Boundary terms in a cluster bound for the extended Hubbard model of poly(2,5-pentalenylene)

An infinite chain of C8H4 units is modelled by one π orbital on each of the sites A, B, C, D, E, F, G, L (carbon). Each cell's bonds, with the far end's cell offset in brackets, are of four types:
  α: A–B, A–C, F–L, G–L, with t = 2.4
  β: B–D, C–E, D–F, E–G, with t = 2.4
  γ: D–E, with t = 2.2
  δ: L–A(1), with t = 2.2
Coordination numbers are 3 for A, D, E and L, and 2 for B, C, F and G.

  H = Σ_bonds [−t T_ij + V q_i q_j] + Σ_sites (U/2) q_i²,

with T_ij = Σ_σ (c†_iσ c_jσ + h.c.) and q_i = n_i − 1. Here V = 2 and U = 6. Energies are in eV. There is n = 1 electron per site, and e is the ground-state energy per site.

Take the cluster B0 D0 E0 F0 L0 A1, with sites numbered 1 to 6 in that order. Sites are named by position, so B1 is site B of cell 1. Which equalities between the means of equivalent operators raise its lower bound on e most, starting from equal weights?

Bounds are rounded outwards (lower ones down, upper ones up). Gaps and percentages come from the printed numbers.

Averaging a ground state over the lattice's symmetries keeps its energy and gives equivalent terms equal means. The equivalent sites are A ~ L, B ~ C ~ F ~ G and D ~ E. So if a cluster operator h has the same total coefficient, for each type of term, as one cell of H − μ Σ q_i, then 8e = ⟨h⟩, which is at least the lowest level λ of h over all sectors of particle number and Sᶻ. Each bound has its own best μ, and a cluster's means refer to a mixture of the lowest states of h with the right density. The cluster has the bonds α 45, β 12 24, γ 23, δ 56. Equal weights give
  h = −9.6 T_45 − 4.8(T_12 + T_24) − 2.2(T_23 + T_56) + 3(q_2² + q_3² + q_5² + q_6²) + 6(q_1² + q_4²) + 8 q_4 q_5 + 4(q_1 q_2 + q_2 q_4) + 2(q_2 q_3 + q_5 q_6) − μ[(q_2 + q_3 + q_5 + q_6) + 2(q_1 + q_4)],
and e ≥ −3.5532 at μ ≈ 0.00. The largest sector has 400 states. Some of the means that should agree are (uncertified)
  q_5² 0.494, q_6² 0.030;
  q_1² 0.360, q_4² 0.490;
  q_2² 0.415, q_3² 0.074;
  T_12 1.756, T_24 0.528;
  q_1 q_2 −0.321, q_2 q_4 −0.080.

Upper bounds come from trial states. Uncorrelated sites, filled at random so as to minimize just the on-site terms, have energy 0. A Hartree–Fock state (local spins up to 0.18, a net spin of 0.06 per site) gives e ≤ −2.1002. Matrix-product states of bond dimension 16, 40 and 100 give e ≤ −2.1893, −2.2308 and −2.2450. A gap is the distance from a lower bound to −2.2450, relative to the energy 2.2450 gained over the uncorrelated sites.

If operators O₁ and O₂ are equivalent in the lattice, a multiple of O₁ − O₂ may be added to h, and the best one forces ⟨O₁⟩ = ⟨O₂⟩. We write S_i for the spin at i, Y_ij = Σ_σ (c†_iσ c_jσ + h.c.)(n_i,−σ − n_j,−σ)² and S_ij = ½ c†_i σ c_j + h.c. (σ being the Pauli matrices). For the five types of operator whose means disagree most, among simple ones on up to three orbitals, imposing just the most violated relation gives
  Y_12 − Y_24, with mean 1.338: e ≥ −3.2938;
  T_12 − T_24, with mean 1.228: e ≥ −3.3198;
  q_4² T_12 − q_1² T_24, with mean 0.676: e ≥ −3.2687;
  q_5² − q_6², with mean 0.464: e ≥ −3.3942;
  S_2·S_4 − S_1·S_2, with mean 0.359: e ≥ −3.3367.
Each step below makes such trials and keeps the best, reoptimizing all coefficients. An arrow is a translation, and ~ another symmetry.
step | O₁ | O₂ | their sites | ⟨O₁⟩, ⟨O₂⟩ before | both after | lower bound | its rise as a share of the starting gap
1 | q_4² T_12 | q_1² T_24 | F0 B0 D0 ~ B0 D0 F0 | 0.858, 0.182 | 0.591 | −3.2687 | 22%
2 | q_5² | q_6² | L0 ~ A1 | 0.439, 0.066 | 0.405 | −3.1558 | 8.6%
3 | q_2² | q_3² | D0 ~ E0 | 0.464, 0.106 | 0.414 | −3.0636 | 7.0%
4 | T_12 | T_24 | B0 D0 ~ D0 F0 | 1.400, 0.801 | 0.918 | −3.0095 | 4.1%
5 | T_25 | T_35 | D0 L0 ~ E0 L0 | 0.000, −0.560 | −0.216 | −2.9524 | 4.4%
6 | S_2·S_36 | S_3·S_26 | D0 E0 A1 ~ E0 D0 A1 | 0.219, −0.071 | 0.093 | −2.9346 | 1.4%
7 | q_4² T_23 | q_1² T_23 | F0 D0 E0 ~ B0 D0 E0 | 0.437, 0.146 | 0.329 | −2.9164 | 1.4%
8 | T_34 | T_13 | E0 F0 ~ B0 E0 | 0.146, −0.338 | 0.005 | −2.9092 | 0.6%
9 | q_5² T_36 | q_5² T_26 | L0 E0 A1 ~ L0 D0 A1 | −0.014, −0.299 | −0.254 | −2.8984 | 0.8%
10 | q_2 q_5² | q_3 q_5² | D0 L0 ~ E0 L0 | 0.039, −0.097 | 0.015 | −2.8943 | 0.3%
11 | S_2·S_4 | S_1·S_2 | D0 F0 ~ B0 D0 | −0.139, −0.251 | −0.150 | −2.8841 | 0.8%
12 | q_5 | q_6 | L0 ~ A1 | 0.043, −0.098 | 0.020 | −2.8817 | 0.2%

Steps 1, 5, 6, 7, 8, 9, 10 and 11 bring in operators that h did not contain. Rounded to three decimals, the final certificate, at μ = −0.029, adds to h
  3.031(q_4² T_12 − q_1² T_24) + 2.8(q_5² − q_6²) + 2.752(q_2² − q_3²) + 1.957(T_12 − T_24) + 1.548(T_25 − T_35) + 0.538(S_2·S_36 − S_3·S_26) + 1.026(q_4² T_23 − q_1² T_23) + 0.311(T_34 − T_13) + 0.811(q_5² T_36 − q_5² T_26) + 0.778(q_2 q_5² − q_3 q_5²) + 1.775(S_2·S_4 − S_1·S_2) + 0.265(q_5 − q_6).
With 0, 1, 2, … electrons the lowest levels are about 43.77, 13.93, −9.52, −18.69, −23.054, −23.054, −23.054, −23.053, −23.053, −20.13, −13.34, 12.33, 44.23. The proved minimum gives e ≥ −23.0542/8 ≥ −2.8818. A separate certificate, not shown, has less rounded coefficients, and its own minimum over all particle numbers gives −2.8817.

Optimizing the weights of H's terms imposes 8 relations and gives −2.9635. Whole families, with P_ij = c†_i↑ c†_i↓ c_j↓ c_j↑ + h.c., X_ij = Σ_σ (c†_iσ c_jσ + h.c.)(n_i,−σ − ½) and R_kij = c†_k↑ c†_k↓ (c_i↓ c_j↑ + c_j↓ c_i↑) + h.c., add to that:
family | more relations | lower bound | share of that gap closed
+ T_ij | 3 | −2.8614 | 14%
+ Y_ij | 4 | −2.8880 | 11%
+ q_k² T_ij | 10 | −2.8904 | 10%
+ S_k·S_ij | 10 | −2.9065 | 7.9%
+ R_kij | 10 | −2.9247 | 5.4%
+ q_k T_ij | 10 | −2.9290 | 4.8%
+ S_i·S_j | 4 | −2.9374 | 3.6%
+ q_k² S_i·S_j | 10 | −2.9454 | 2.5%
+ q_i q_j | 3 | −2.9455 | 2.5%
+ P_ij | 4 | −2.9471 | 2.3%
+ X_ij | 11 | −2.9594 | 0.6%
+ q_i² q_j² | 4 | −2.9602 | 0.5%
+ the families on up to two orbitals together | 44 | −2.8371 | 18%
+ the families on up to three orbitals together | 106 | −2.8250 | 19%
The first eight families' largest mismatches at the optimized weights are T_36 0.00007 against T_26 −0.571; Y_36 0.00002 against Y_26 −0.333; q_3² T_25 0.000 against q_2² T_35 −0.256; S_2·S_36 0.158 against S_3·S_26 −0.00002; R_235 0.000 against R_325 −0.143; q_3 T_25 0.156 against q_2 T_35 0.000; S_3·S_6 0.081 against S_2·S_6 −0.051; q_5² S_3·S_6 0.030 against q_5² S_2·S_6 −0.019.
The families q_i q_j², q_k q_i q_j and q_k S_i·S_j, with 23 relations in all, gain next to nothing alone and have no row. The last row took 5 s from a warm start, and the twelve chosen relations reach 92% of its gain over their starting point.

The gap 0.5800 of the best bound splits among the terms of H by the difference of their uncertified means:
term | coefficient per site | mean in the bound | in the best trial state | part of the gap
q_i² on A and L | 0.75 | 0.43160 | 0.38542 | −0.0346
q_i² on B, C, F and G | 1.5 | 0.42205 | 0.33459 | −0.1312
q_i² on D and E | 0.75 | 0.41928 | 0.38095 | −0.0287
T_ij on α bonds | −1.2 | 1.49749 | 1.00739 | 0.5881
q_i q_j on α bonds | 1 | −0.25983 | −0.13251 | 0.1273
T_ij on β bonds | −1.2 | 1.13646 | 1.16126 | −0.0298
T_ij on γ bonds | −0.275 | 0.71421 | 0.50613 | 0.0572
T_ij on δ bonds | −0.275 | 0.93619 | 0.88853 | 0.0131
Three smaller terms, not listed, make up 0.0185. These approximate parts add up to 0.5799.

Result: −2.8250 ≤ e ≤ −2.2450 eV, a gap of 26%. The lower bound comes from adding the families on up to three orbitals together, by a separate certificate that is not shown. The best mean-field energy found, −2.1002, is too high by 0.1448 to 0.7248.